Cutting an acyclic C₁₀H₁₂ non-Kekulé diradical into fragments: lower bounds in the Hubbard model

The molecule is C₁₀H₁₂, with the SMILES [CH2]C(=C)C(=C)C([CH2])=CC=C. Its 10 carbons, numbered in that order, have one π orbital each, and the nine bonds are 1–2–3, 4–5, 6–7, 8–9–10, 2–4, 4–6 and 6–8. The Hamiltonian is H = −t Σ hᵢⱼ + U Σ nᵢ↑nᵢ↓, where hᵢⱼ = Σσ (c†ᵢσ cⱼσ + h.c.) hops along a bond. Here t = 1 and U = 8, so energies are in units of t.

We bound E₀, the lowest energy of this finite lattice model with 10 π electrons, using interacting pieces of at most six atoms.

Bounds are rounded outwards (lower ones down, upper ones up). Gaps and percentages come from the printed numbers.

From above, the best determinant found, with Sᶻ = 1, gives −2.207 and a Lanczos vector of spin 1 over 63,504 determinants gives E₀ ≤ −2.902, with a hopping energy of −5.49. For a lower bound, put xᵢ = nᵢ − 1 and qᵢ = xᵢ²/2. Since Σxᵢ = 0, the on-site terms equal 8Σqᵢ. If H is cut into pieces, E₀ is at least the sum of their lowest eigenvalues, each taken over all electron numbers N and spins S (Anderson's bound).

Start with the bonds. Each term is shared equally among those of the nine pieces that contain it. Like pieces share a row.

piece | how many | N, S | energy ≥
−h₁₂ + 8q₁ + (8/3)q₂ | 4 | 2, 0 | −0.6667
−h₂₄ + (8/3)(q₂ + q₄) | 2 | 2, 0 | −1.0704
−h₆₈ + (8/3)q₆ + 4q₈ | 1 | 2, 0 | −0.9368
−h₈₉ + 4(q₈ + q₉) | 1 | 2, 0 | −0.8285
−h₉,₁₀ + 4q₉ + 8q₁₀ | 1 | 2, 0 | −0.6056

So E₀ ≥ −4×0.6667 − 2×1.0704 − 0.9368 − 0.8285 − 0.6056 = −7.1785. The pieces' ground states disagree: ⟨q₂⟩ is 0.050 in {1, 2} but 0.111 in {2, 4} (the symmetry-averaged trial state has 0.048). Moving a little of a term to the piece where it contributes the higher energy raises the sum.

The next table tunes the shares, then adds a free-electron piece that spans the whole graph (its minimum is −Σ|one-electron levels|), and then lets overlapping pieces trade terms Sᵢ·Sⱼ, xᵢxⱼ and longer hops that cancel in the sum. A piece that lies inside a larger one is dropped.

pieces | how many | atoms in each | equal | tuned | free piece | trades | gap/hopping energy | seconds
bonds | 9 | 2 | −7.179 | −6.908 | −6.676 | −6.676 | 69% | 1.3
stars (an atom and its neighbours) | 5 | 3–4 | −3.945 | −3.152 | −3.152 | −3.105 | 3.7% | 3.2
connected triples | 11 | 3 | −4.522 | −3.942 | −3.942 | −3.855 | 17% | 4.5
connected sets of four | 14 | 4 | −4.568 | −3.091 | −3.091 | −3.049 | 2.7% | 17
bonds with all their neighbours | 4 | 4–6 | −3.751 | −3.015 | −3.015 | −2.979 | 1.4% | 18

For the bonds with all their neighbours, the three steps remove 87%, 0% and 4% of the equal shares' gap.

Here is a whole certificate on the bonds with all their neighbours, with the shares from the column “trades” rounded. One piece is left with no terms. A piece's slack is its mean in the trial state less its bound.

piece | copies | N, S | energy ≥ | slack
−(h₁₂ + h₂₃) − 0.79h₂₄ − 0.54h₄₅ − 0.48h₄₆ + 8(q₁ + q₃) + 7.99q₂ + 5.19q₄ + 4.28q₅ + 0.06q₆ + 0.36x₂x₄ + 0.54x₂x₅ − 0.25x₂x₆ + 0.37x₄x₅ − 1.18x₄x₆ − 1.15x₅x₆ + 0.1S₂·S₄ + 0.05S₂·S₅ − 0.02S₂·S₆ + 0.04S₄·S₅ − 0.04S₄·S₆ + 0.2S₅·S₆ | 1 | 6, 0 | −1.210 | 0.019
−0.21h₂₄ − 0.46h₄₅ − 0.3h₄₆ − 0.52h₆₇ − 0.27h₆₈ + 0.01q₂ + 2.82q₄ + 3.72q₅ + 4.24q₆ + 4q₇ + 0.13q₈ − 0.36x₂x₄ − 0.54x₂x₅ + 0.25x₂x₆ − 0.37x₄x₅ + 1.18x₄x₆ + 0.51x₄x₇ + 0.02x₄x₈ + 1.15x₅x₆ + 0.03x₆x₇ + 0.12x₆x₈ − 0.65x₇x₈ − 0.1S₂·S₄ − 0.05S₂·S₅ + 0.02(S₂·S₆ + S₄·S₆) − 0.04(S₄·S₅ + S₄·S₇) − 0.2S₅·S₆ + 0.04S₆·S₇ + 0.17S₆·S₈ + 0.25S₇·S₈ | 1 | 5, 1/2 or 7, 1/2 | −0.631 | 0.021
−0.22h₄₆ − 0.48h₆₇ − 0.15h₆₈ − 0.11h₈₉ − 0.01q₄ + 3.6q₆ + 4q₇ + 2q₈ + 0.13q₉ − 0.51x₄x₇ − 0.02x₄x₈ − 0.03x₆x₇ + 1.7x₆x₈ + 0.83x₆x₉ + 0.65x₇x₈ + 0.27x₈x₉ + 0.02(S₄·S₆ + S₈·S₉) + 0.04S₄·S₇ − 0.04S₆·S₇ + 0.17S₆·S₈ + 0.12S₆·S₉ − 0.25S₇·S₈ | 1 | 5, 1/2 | −0.405 | 0.024
−0.58h₆₈ − 0.89h₈₉ − h₉,₁₀ + 0.1q₆ + 5.87q₈ + 7.87q₉ + 8q₁₀ − 1.82x₆x₈ − 0.83x₆x₉ − 0.27x₈x₉ − 0.34S₆·S₈ − 0.12S₆·S₉ − 0.02S₈·S₉ | 1 | 4, 1 | −0.740 | 0.019

So E₀ ≥ −1.210 − 0.631 − 0.405 − 0.740 = −2.986. The slacks add up to 0.083, which is this certificate's gap up to rounding, and 29% of that lies in the piece on {4, 6, 7, 8, 9}. The best entry in the table of all the cuts gives −2.979 ≤ E₀ ≤ −2.902.